A perturbation series with a proved remainder for a linear rotor in an axial field

A linear rotor has H = L² + V with V = gP and P = −cos θ, in units of its rotational constant. E₀ is its lowest energy with L_z = 1. Enclose E₀ for every g ≥ 0.

Bounds are rounded outwards (lower ones down, upper ones up). Percentage gaps come from the rounded numbers as printed.

Writing ψ = f(θ) sin θ e^(iϕ) turns H into −∇² + V on f, where ∇²f = f″ + 3f′ cot θ, with weight sin³θ, and V gains the constant 2. Put c = cos θ ∈ [−1, 1].

For W = w(c) sin θ, E₀ lies between the extremes of the local energy of exp(−∫W), U = V + div W − W², where div W = 4cw − (1 − c²)dw/dc. Expand W = gW₁ + g²W₂, and make U constant order by order. At order k, div Wₖ must be a source's mean minus that source, where ⟨cⁿ⁺²⟩/⟨cⁿ⟩ = (n + 1)/(n + 5) and odd moments vanish.

Order 1. The source is P = −c, with mean 0. So div W₁ = c and W₁ = (1/4) sin θ.

Order 2. The source is −W₁² = c²/16 − 1/16, with mean 1/80 − 1/16 = −1/20. So div W₂ = 1/80 − c²/16 and W₂ = −(c/80) sin θ.

What remains is U = 2 − g²/20 + g³A − g⁴W₂², with A = −2W₁W₂ = c/160 − c³/160. Now
  160A + 2/5 = −c³ + c + 2/5 = (c + 3/5)²(11/10 − c) + (1/10)(c + 1/5)² ≥ 0
  2/5 − 160A = c³ − c + 2/5 = (c − 3/5)²(c + 11/10) + (1/10)(c − 1/5)² ≥ 0
and as |cⁿ sin θ| ≤ √(nⁿ/(n + 1)ⁿ⁺¹), |W₂| ≤ (1/80)(1/2) ≤ √(1/25600). So
  2 − g²/20 − g³/400 − g⁴/25600 ≤ E₀ ≤ 2 − g²/20 + g³/400

At three couplings, the last bounds on E₀ and their gap as a share of the second-order term are
g | lower | upper | numerical (uncertified) | size of that term | gap
1/2 | 1.98718 | 1.98782 | 1.98752 | 0.0125 | 5.1%
2 | 1.779 | 1.820 | 1.805 | 0.200 | 21%
8 | −2.64 | 0.08 | −0.46 | 3.20 | 85%